Is there a complete gap above band 2 of a hexagonal lattice with space group P6₃22?

An atom in the infinite continuum has H = −∇² + V with

V = [sin x − sin y − sin(x − y)] sin z − 0.6 [sin(2x − y) − sin(x − 2y) − sin(x + y)] cos z.

The coordinates are the phases bᵢ·r of the cell's reciprocal basis, so ∇² = ∂x² + ∂x∂y + ∂y² + 0.5∂z², with energies in units of ħ²b₁²/2m. Reciprocal vectors G = (h, j, l) have integer entries, and |G|² = h² + hj + j² + 0.5l². Bound Δ = min E₃(k) − max E₂(k), over the whole Brillouin zone of the primitive cell.

Bounds are rounded outwards (lower ones down, upper ones up), and squared distances are rounded up. Percentages and bounds on Δ come from the printed numbers, unless marked “before rounding” or “by slope”.

Term by term V ≥ −(1×3 + 0.6×3) = −4.8, and subdividing the cell proves V ≥ v = −2.6. Treated as separate oscillators (uncertified), the wells give Δ ≈ 1.3.

well at (in units of π) | per primitive cell | V | curvatures κ | quanta √(2κ) | lowest level
(4/3, 2/3, 1/2) | 2 | −2.60 | 1.30, 1.30, 1.30 | 1.61, 1.61, 1.61 | −0.19
(0, 4/3, 0) | 6 | −1.56 | 0.243, 2.34, 2.88 | 0.697, 2.16, 2.40 | 1.07

Symmetry and time reversal leave 1/24 of the zone, a polyhedron with corners Γ = (0, 0, 0), A = (0, 0, 1/2), M = (1/2, 0, 0), K = (1/3, 1/3, 0), L = (1/2, 0, 1/2) and H = (1/3, 1/3, 1/2), where |k|² ≤ 11/24. Plane waves up to a cutoff give upper bounds. On the rest H(k) ≥ d(G) = (|G| − |k|max)² − 2.6. If every d exceeds 0.5, subtracting Σ V|G⟩⟨G|V/(d − 0.5) over them (Schur) gives a lower matrix, whose levels below 0.5 are lower bounds at every k. Where a coarse search puts the edges, the two matrices give:

G² up to | waves | least d | E₂ at Γ | E₃ at K
2 | 23 | (√3 − 0.677)² − 2.6 ≈ −1.5 | ≤ −0.264, no lower bound | ≤ 0.267, no lower bound
4.5 | 73 | (√5 − 0.677)² − 2.6 ≈ −0.2 | ≤ −0.461, no lower bound | ≤ 0.142, no lower bound
7.5 | 157 | (√8 − 0.677)² − 2.6 ≈ 2.0 | [−0.4865, −0.4793] | [0.114, 0.126]
11.5 | 273 | (√12 − 0.677)² − 2.6 ≈ 5.2 | [−0.48135, −0.48108] | [0.12127, 0.12223]

With 273 waves, the symmetry points and corners show that Δ ≤ 0.123 + 0.482 = 0.605:

k | levels for V = 0 | lower bands, roughly | E₂ | E₃
Γ | 0, 1/2 (×2) | −0.61 | [−0.482, −0.481] | [0.214, 0.215]
A | 1/8 (×2), 9/8 (×14) | −0.56 | [−0.557, −0.556] | [0.372, 0.374]
M | 1/4 (×2), 3/4 (×6) | −0.55 | [−0.512, −0.510] | [0.159, 0.161]
K | 1/3 (×3) | −0.53 | [−0.528, −0.527] | [0.121, 0.123]
L | 3/8 (×4) | −0.53 | [−0.530, −0.528] | [0.201, 0.203]
H | 11/24 (×6) | −0.53 | [−0.526, −0.525] | [0.235, 0.237]

In between, use that H(k) − |k|² is affine in k. Cut the domain into eight cells and freeze the two lowest states of each centre. Their top Ritz value is at least E₂ and convex in k, so the corners prove E₂ ≤ −0.381:

corners (worst 6 cells) | top Ritz value there
Γ, A, L, (1/6, 1/6, 1/4) | −0.381, −0.495, −0.399, −0.485
Γ, M, (1/4, 0, 1/4), (1/6, 1/6, 1/4) | −0.398, −0.426, −0.492, −0.483
Γ, M, (1/6, 1/6, 0), (1/6, 1/6, 1/4) | −0.400, −0.433, −0.482, −0.475
(1/6, 1/6, 1/4), M, L, H | −0.465, −0.437, −0.489, −0.461
(1/6, 1/6, 1/4), A, L, H | −0.485, −0.441, −0.471, −0.440
(1/4, 0, 1/4), M, L, (1/6, 1/6, 1/4) | −0.485, −0.449, −0.467, −0.475

For E₃, cut the domain afresh, and in each cell add to the lower matrix a large multiple of the projector on the centre's two lowest states. That has rank two, so the least eigenvalue μ is still at most E₃. For any point c, μ − |k − c|² is concave in k, so its least value at the corners bounds the whole cell. With rounded entries this gives E₃ ≥ 0.056:

corners (worst 6 cells) | μ there | c | squared distance to c | least difference
Γ, M, L, (1/6, 1/6, 1/4) | 0.187, 0.125, 0.124, 0.235 | (0.31, 0, 0.25) | 0.128, 0.068, 0.068, 0.025 | 0.056
Γ, M, (1/6, 1/6, 0), (1/6, 1/6, 1/4) | 0.210, 0.104, 0.227, 0.234 | (0.36, 0, 0) | 0.130, 0.020, 0.033, 0.065 | 0.080
(1/6, 1/6, 0), M, K, (1/6, 1/6, 1/4) | 0.219, 0.142, 0.098, 0.222 | (0.37, 0.25, 0) | 0.066, 0.047, 0.006, 0.097 | 0.092
(1/6, 1/6, 1/4), M, K, H | 0.213, 0.153, 0.111, 0.213 | (0.37, 0.25, 0.05) | 0.086, 0.049, 0.007, 0.107 | 0.104
(1/6, 1/6, 1/4), M, L, H | 0.213, 0.153, 0.182, 0.209 | (0.44, 0.11, 0.19) | 0.065, 0.028, 0.058, 0.086 | 0.123
(1/4, 0, 1/4), A, L, (1/6, 1/6, 1/4) | 0.240, 0.351, 0.130, 0.236 | (0.47, 0, 0.5) | 0.080, 0.221, 0.001, 0.101 | 0.129

Conversely, E₂ ≥ −0.48135 at Γ and E₃ ≤ 0.12223 at K, so Δ ≤ 0.60358. The slack is the distance to that, as a share of its size. Now bisect the worst cell repeatedly, each half keeping its parent's bound if that is better. Here the corner values and distances aren't rounded. For comparison, the last column uses only that √(E + 2.6) has slope at most 1 in k, with at least as many cells.

cells | max E₂ ≤ | min E₃ ≥ | Δ ≥ | slack | time | Δ ≥, by slope
3 + 3 | −0.288 | 0.023 | 0.311 | 48% | 0.5 s | −1.926
8 + 8 | −0.381 | 0.058 | 0.439 | 27% | 1.5 s | −1.364
40 + 40 | −0.466 | 0.117 | 0.583 | 3.4% | 8.4 s | −0.483
200 + 200 | −0.4807 | 0.1212 | 0.6019 | 0.28% | 44 s | 0.057

So 0.6019 ≤ Δ ≤ 0.60358, and the gap is complete. Before rounding, the cutoff's uncertainty in the two levels behind the upper bound makes up 80% of this interval. Discarding the cells whose bounds rule them out puts the minimum within 0.058 of K, up to symmetry. The oscillator estimate is about 2.2 times the gap.

The same proof at other depths gives:

V scaled by | max E₂ | min E₃ | Δ
0.25 | [0.416, 0.421] | [0.318, 0.322] | [−0.103, −0.094]
0.5 | [0.169, 0.172] | [0.282, 0.284] | [0.110, 0.115]
0.75 | [−0.135, −0.134] | [0.217, 0.219] | [0.351, 0.354]
1 | [−0.48135, −0.4807] | [0.1212, 0.12223] | [0.6019, 0.60358]

The gap opens between 0.25 and 0.5 times this depth.